Five quantum particles joined as the complete multipartite graph K(2, 3): bounds from springs

Five distinguishable particles of mass 1, except that number 5 has mass 10, move in the two-dimensional continuum at zero total momentum. They are bonded along 13, 14, 15, 23, 24, 25, and H = Σpᵢ²/2mᵢ + Σ_bonds v(r), with ħ = 1. Bound the ground-state energy E for v = −1/r and v = r.

Bounds are rounded outwards (lower ones down, upper ones up), and the constants in their formulas in the safe direction. Percentages come from the printed numbers.

If the kinetic energy is at least Σap², with each p conjugate to its bond, then E is at least the sum of the lowest levels e(a) of ap² + v. The naive split divides each particle's 1/2m equally among its bonds. Any springs kr²/2 on the bonds give a split that wastes nothing: if their ground state has ⟨r²⟩ = D on a bond, then a = kD²/2 and p = Σₗ⟨rₗ·r⟩pₗ/⟨r²⟩ (optimized Hall–Post). In the tables D, a and e are rounded down in turn, and sums count each bond of a row. For k = 1 the normal modes' z = ω² solve (z − 2)(z − 3)(5z² − 26z + 14) = 0, and are 0.610, 2, 3, 4.59, so Σω = ΣD ≈ 6.070.
bonds | naive a | D | a
13, 14, 23, 24 | 1/6 + 1/4 = 5/12 | 1.12738 | 0.63549
15, 25 | 1/6 + 1/40 = 23/120 | 0.78009 | 0.30427

For v = −1/r, scaling gives e(a) = −1/a. The best springs obey k ∝ 1/D^(3/2), solved by iteration (0.03 s) and rounded.
bond | naive e | e at k = 1 | tuned k | D | a | e
13 (×4) | −2.400 | −1.574 | 0.36 | 1.7577 | 0.5561 | −1.799
15 (×2) | −5.218 | −3.287 | 1 | 0.8923 | 0.3980 | −2.513
Summing over bonds gives E ≥ −20.036 (naive), −12.870 (k = 1) and −12.222 (tuned k). Parabolas α + 2 kr²/2 that touch v lie above it, so envelope theory gives Σα + Σω ≤ −9.157 + 4.316 × √2, and E ≤ −3.053. A Gaussian with variances sD has ⟨H⟩ ≤ 1.0790/s − 6.4347/√s, so E ≤ −9.593 at s = 0.112. Write it as exp(−ρ²/4s). Any function of this hyperradius ρ sees at most −0.53950∇² − 16.429/ρ in 8 dimensions, the operator that reproduces those terms, so E ≤ −10.210. A sum of 50 Gaussians reaches −11.200 (5.3 s).
Thus −12.222 ≤ E ≤ −11.200. Relative to the best upper bound, the three splits fall short by 79%, 15% and 9.1%, and the envelope misses by 73%. Tuning the springs closes 39% of the gap left at k = 1.

For v = r, scaling gives e(a) ≥ 1.73721 a^(1/3). The best springs obey k ∝ 1/√D, solved by iteration (0.03 s) and rounded.
bond | naive e | e at k = 1 | tuned k | D | a | e
13 (×4) | 1.2975 | 1.49355 | 0.81 | 1.23833 | 0.62105 | 1.48215
15 (×2) | 1.0016 | 1.16843 | 1 | 0.80453 | 0.32363 | 1.19271
Summing over bonds gives E ≥ 7.1932 (naive), 8.31106 (k = 1) and 8.31402 (tuned k). Parabolas α + 1.15 kr²/2 that touch v lie above it, so envelope theory gives Σα + Σω ≤ 3.0167 + 5.6213 × √1.15, and E ≤ 9.0449. A Gaussian with variances sD has ⟨H⟩ ≤ 1.4054/s + 7.8272 √s, so E ≤ 8.3453 at s = 0.505. Functions of its hyperradius see at most −0.70270∇² + 2.8550 ρ in 8 dimensions, so E ≤ 8.3345. A sum of 50 Gaussians reaches 8.3246 (8.2 s).
Thus 8.31402 ≤ E ≤ 8.3246. Relative to the best upper bound, the three splits fall short by 14%, 0.16% and 0.13%, and the envelope misses by 8.7%. Tuning the springs closes 22% of the gap left at k = 1.